Effective mass along ∇x from the ground state's density, in a hexagonal lattice with plane group p6mm

In the infinite continuum, H = −∇² + (∇²√ρ)/√ρ has ground state √ρ, where

ρ = 1 − 0.1 C₁ + 0.06 C₂ − 0.15 C₃
C₁ = cos(2x − y) + cos(x − 2y) + cos(x + y)
C₂ = cos 2x + cos 2y + cos(2x − 2y)
C₃ = cos 3x + cos 3y + cos(3x − 3y)

The coordinates are the phases of the reciprocal basis vectors, in which ∇² = ∂x² + ∂x∂y + ∂y². For small k along ∇x the lowest band is φ|k|². Bound φ = m/m*, which is also a mean-field condensate's superfluid fraction at this density.

Bounds are rounded outwards (lower ones down, upper ones up). Percentages come from the printed numbers.

For periodic u, the state √ρ exp(iκ(x + u)) has energy κ²J, where J = ⟨ρ|∇(x + u)|²⟩ is a mean over the cell. The best u is exact to order κ², so φ = min J. Subdividing the cell proves 0.15 ≤ ρ ≤ 1.44, so φ ≥ 0.15. By Cauchy–Schwarz, any conserved current also gives a lower bound. A uniform one gives φ ≥ 1/⟨1/ρ⟩ ≥ 0.90. At fixed x, ρ averages to 1 + 0.06 cos 2x − 0.15 cos 3x, so the best u(x) gives the harmonic mean of that, φ ≤ 0.987.

Any u has a residual r = ∇·ρ∇(x + u), and correcting it would lower J by exactly ⟨r (−∇·ρ∇)⁻¹ r⟩. Replacing ρ there by its extremes puts the minimum between J − R/0.15 and J − R/1.44, where R = ⟨r (−∇²)⁻¹ r⟩. These 25 waves are needed, with −∇²f = tf:

wave | t | mean square
f₁ = sin(2x − y) + sin(x + y) | 3 | 1
f₂ = sin 2x | 4 | 1/2
f₃ = sin 2y + sin(2x − 2y) | 4 | 1
f₄ = sin 3x | 9 | 1/2
f₅ = sin 3y + sin(3x − 3y) | 9 | 1
f₆ = sin x | 1 | 1/2
f₇ = sin y + sin(x − y) | 1 | 1
f₈ = sin(3x − y) + sin(2x + y) | 7 | 1
f₉ = sin(3x − 2y) + sin(x + 2y) | 7 | 1
f₁₀ = sin(2x − 3y) − sin(x − 3y) | 7 | 1
f₁₁ = sin(4x − 2y) + sin(2x + 2y) | 12 | 1
f₁₂ = sin(4x − y) + sin(3x + y) | 13 | 1
f₁₃ = sin(4x − 3y) + sin(x + 3y) | 13 | 1
f₁₄ = sin 4x | 16 | 1/2
f₁₅ = sin(5x − 2y) + sin(3x + 2y) | 19 | 1
f₁₆ = sin(5x − 3y) + sin(2x + 3y) | 19 | 1
f₁₇ = sin(3x − 5y) − sin(2x − 5y) | 19 | 1
f₁₈ = sin(5x − y) + sin(4x + y) | 21 | 1
f₁₉ = sin(5x − 4y) + sin(x + 4y) | 21 | 1
f₂₀ = sin(4x − 5y) − sin(x − 5y) | 21 | 1
f₂₁ = sin 5x | 25 | 1/2
f₂₂ = sin 5y + sin(5x − 5y) | 25 | 1
f₂₃ = sin(6x − 3y) + sin(3x + 3y) | 27 | 1
f₂₄ = sin 6x | 36 | 1/2
f₂₅ = sin 6y + sin(6x − 6y) | 36 | 1

∇x·∇C₁ = −1.5 f₁, ∇x·∇C₂ = −2 f₂ − f₃ and ∇x·∇C₃ = −3 f₄ − 1.5 f₅. So u = 0 has r = 0.15 f₁ − 0.12 f₂ − 0.06 f₃ + 0.45 f₄ + 0.225 f₅ and R = 0.15²×1/3 + 0.12²×(1/2)/4 + 0.06²×1/4 + 0.45²×(1/2)/9 + 0.225²×1/9 ≈ 0.02708, giving 0.819 ≤ φ ≤ 0.982, which gains nothing from below. Next vary u in f₁, f₂, f₄ and f₅.

−∇·(C₁∇f₁) = (3/4) f₁ + (9/2) f₄ + (9/4) f₅ + 3 f₁₁
−∇·(C₂∇f₁) = (3/2) f₈ + (3/2) f₁₀ + 3 f₁₂ + 3 f₁₃
−∇·(C₃∇f₁) = (3/4) f₁ + (3/2) f₁₁ + (15/4) f₁₈ + (15/4) f₁₉
−∇·(C₁∇f₂) = (1/2) f₇ + 2 f₉ + (7/2) f₁₂
−∇·(C₂∇f₂) = f₃ + 3 f₁₁ + 4 f₁₄
−∇·(C₃∇f₂) = f₆ + (1/2) f₁₀ + (7/2) f₁₆ + 5 f₂₁
−∇·(C₁∇f₄) = (9/4) f₁ + (9/2) f₁₁ + (27/4) f₁₈
−∇·(C₂∇f₄) = (3/2) f₆ + 3 f₉ + 6 f₁₅ + (15/2) f₂₁
−∇·(C₃∇f₄) = (9/4) f₅ + (27/4) f₂₃ + 9 f₂₄
−∇·(C₁∇f₅) = (9/4) f₁ + (9/2) f₁₁ + (27/4) f₁₉ + (27/4) f₂₀
−∇·(C₂∇f₅) = (3/2) f₇ + 3 f₈ − 3 f₁₀ + 6 f₁₆ + 6 f₁₇ + (15/2) f₂₂
−∇·(C₃∇f₅) = (9/2) f₄ − (9/4) f₅ + (27/4) f₂₃ + 9 f₂₅

With coefficients c₁, c₂, c₄ and c₅, J = 1 − 0.3 c₁ + 0.12 c₂ − 0.45 c₄ − 0.45 c₅ + 2.8125 c₁² − 0.45 c₁c₄ − 0.45 c₁c₅ + 2 c₂² + 4.5 c₄² − 0.675 c₄c₅ + 9.3375 c₅². Near its minimum, u = 0.06 f₁ − 0.03 f₂ + 0.055 f₄ + 0.028 f₅ has J ≈ 0.9706 and
r = −0.000075 f₁ − 0.0582 f₃ + 0.0009 f₄ − 0.0043875 f₅ − 0.00945 f₆ − 0.00402 f₇ − 0.01044 f₈ − 0.0159 f₉ − 0.00261 f₁₀ + 0.07425 f₁₁ − 0.0213 f₁₂ − 0.0108 f₁₃ + 0.0072 f₁₄ − 0.0198 f₁₅ − 0.02583 f₁₆ − 0.01008 f₁₇ + 0.070875 f₁₈ + 0.05265 f₁₉ + 0.0189 f₂₀ − 0.04725 f₂₁ − 0.0126 f₂₂ + 0.0840375 f₂₃ + 0.07425 f₂₄ + 0.0378 f₂₅.
Then R ≈ 0.00235 (its largest parts being 36% from f₃, 20% from f₁₁ and 11% from f₂₃), so 0.954 ≤ φ ≤ 0.969. The best u has the symmetry of ∇x·∇ρ, and all such waves up to a cutoff give:

symmetrized waves in u | J ≤ | φ ≥ | φ ≤ | width/(1 − φ) | time
10 with t ≤ 9 | 0.9697 | 0.9596 | 0.9686 | 27% | 1 ms
22 with t ≤ 21 | 0.9683 | 0.9633 | 0.9678 | 14% | 2 ms
51 with t ≤ 52 | 0.96729 | 0.96674 | 0.96724 | 1.5% | 5 ms
115 with t ≤ 124 | 0.967151 | 0.967125 | 0.967148 | 0.070% | 3 ms
254 with t ≤ 273 | 0.96714274 | 0.96714217 | 0.96714268 | 0.0016% | 8 ms

So 1.03397360 ≤ m*/m ≤ 1.03397415. Second order in ρ − 1 gives 1 − 0.02708, which is provably too high, by about 18% of 1 − φ.

Changing the modulation gives:

ρ | second order | certified φ
1 − 0.05 C₁ + 0.03 C₂ − 0.075 C₃ | 0.9932 | [0.9927, 0.9928]
1 + 0.05 C₁ − 0.03 C₂ + 0.075 C₃ | 0.9932 | [0.9934, 0.9935]
1 + 0.06 C₂ − 0.15 C₃ | 0.9804 | [0.9791, 0.9792]
1 − 0.1 C₁ − 0.15 C₃ | 0.9756 | [0.9706, 0.9707]
1 − 0.1 C₁ + 0.06 C₂ | 0.9898 | [0.9894, 0.9895]